Delsarte–Yudin bounds for 51 particles on the sphere S³ with the soft-core repulsion 1/(1 + r⁶)

N = 51 classical particles lie on the unit sphere in ℝ⁴, and r is the chord between two. The energy E sums 1/(1 + r⁶) over all 1275 pairs, and E₀ is its minimum. Particles may coincide.

Bounds are rounded outwards (lower ones down, upper ones up). Gaps and the slack on the trial come from the printed bounds, and shares of the slack are rounded so that they add up.

Write 1/(1 + r⁶) as f(t), with t = x·y = 1 − r²/2. The zonal polynomials of S³ are P₁ = t, P₂ = (4t² − 1)/3, P₃ = 2t³ − t, P₄ = (16t⁴ − 12t² + 1)/5, P₅ = (16t⁵ − 16t³ + 3t)/3, … By the addition theorem, each structure factor S_k = 1 + (2/51) Σ_pairs P_k(t) is a sum of squares. For h = Σ c_k P_k,
E = 1300.5 c₀ − 25.5 h(1) + Σ_pairs (f − h) + 25.5 Σ_(k≥1) c_k S_k,
so E₀ ≥ 1300.5 c₀ − 25.5 h(1) if h ≤ f and c₁, c₂, … ≥ 0. Numerically f = 0.256 + 0.516 P₁ + 0.401 P₂ + 0.0945 P₃ − 0.118 P₄ − 0.147 P₅ − 0.0701 P₆ + … The negative P₄ term rules out h = f.

Linear programs find h, and interval arithmetic proves h ≤ f. The dual optimum (uncertified) gives a particle w partners at each contact point t, and its first negative S_k shows the least degree worth trying next.
degree | t (w) with w ≥ 0.01 | f(t) | lower bound | next S_k ≤ −0.002 (k ≤ 20) | seconds
1 | −0.02 (50) | 0.105 | 134 | S₂ = −16 | 0.03
2 | −1 (9.8), 0.219 (40.2) | 0.015, 0.208 | 217.0 | S₃ = −17 | 0.04
3 | −0.852 (9.4), 0.061 (35.8), 1 (4.8) | 0.019, 0.131, 1 | 246.93 | S₆ = −0.53 | 0.03
6 | −1 (0.19), −0.866 (8.8), 0.052 (36.2), 1 (4.9) | 0.015, 0.019, 0.128, 1 | 246.96 | – | 0.04

The best of 300 descents puts the particles on 9 sites, to within r = 0.02: 2 sites holding 7, 2 sites holding 6 and 5 sites holding 5. Pairs of sites lie at t = −1.000 (×2), −0.808 (×5), −0.031 (×1), −0.012 (×10), −0.0001 (×2), 0.012 (×10), 0.032 (×1), 0.309 (×5). Its S_k start 0.0095, 0.0068, 0.090, 15, 4.1, 3.8. Its verified energy gives 246.96 ≤ E₀ ≤ 251.08. Random positions average 325.91, so the correlation energy (the amount that the upper bound saves) is 74.83. Relative to the correlation energy, the gap is 156% at degree 1, 46% at 2, 5.5% at 3 and 5.5% at 6.

A short certificate is exactly
h = 0.20947 + 0.4038 P₁ + 0.2969 P₂ + 0.0898 P₃,
with h ≤ f proved on 16 subintervals. It has h(1) = 0.99997 against f(1) = 1, so E₀ ≥ 246.91. Its slack on the trial is 4.17. From unrounded values, the S_k supply 8.5% of that, including S₁ (2.4%) and S₃ (4.9%). The table shares out the rest, assigning the trial's pairs to the nearest local minimum of f − h.
t | P₁, P₂, P₃ | f | h | pairs | share of slack
−0.853 | −0.853, 0.637, −0.388 | 0.01927 | 0.01923 | 209 | 5.9%
0.061 | 0.061, −0.328, −0.061 | 0.13117 | 0.13117 | 944 | 85.5%
1 | 1, 1, 1 | 1.00000 | 0.99997 | 122 | 0.1%

The same h gives E₀ ≥ 0.104735N² − 0.499985N for every N.
N | lower | trial's sites × occupancy | upper
49 | 226.96 | 1×7 + 3×6 + 4×5 + 1×4 | 230.91
50 | 236.83 | 1×7 + 3×6 + 5×5 | 240.84
51 | 246.91 | 2×7 + 2×6 + 5×5 | 251.08
52 | 257.20 | 4×7 + 4×6 | 258.93
53 | 267.70 | 3×7 + 2×6 + 4×5 | 272.26

Must particles come close? If all pairs have r ≥ r₀, h ≤ f is only needed there, and degree 20 gives E ≥ 247.22 for r₀ = 0.05, E ≥ 248.02 for r₀ = 0.1 and E ≥ 252.14 for r₀ = 0.2. The last exceeds the upper bound, so every ground state has a pair with r < 0.2.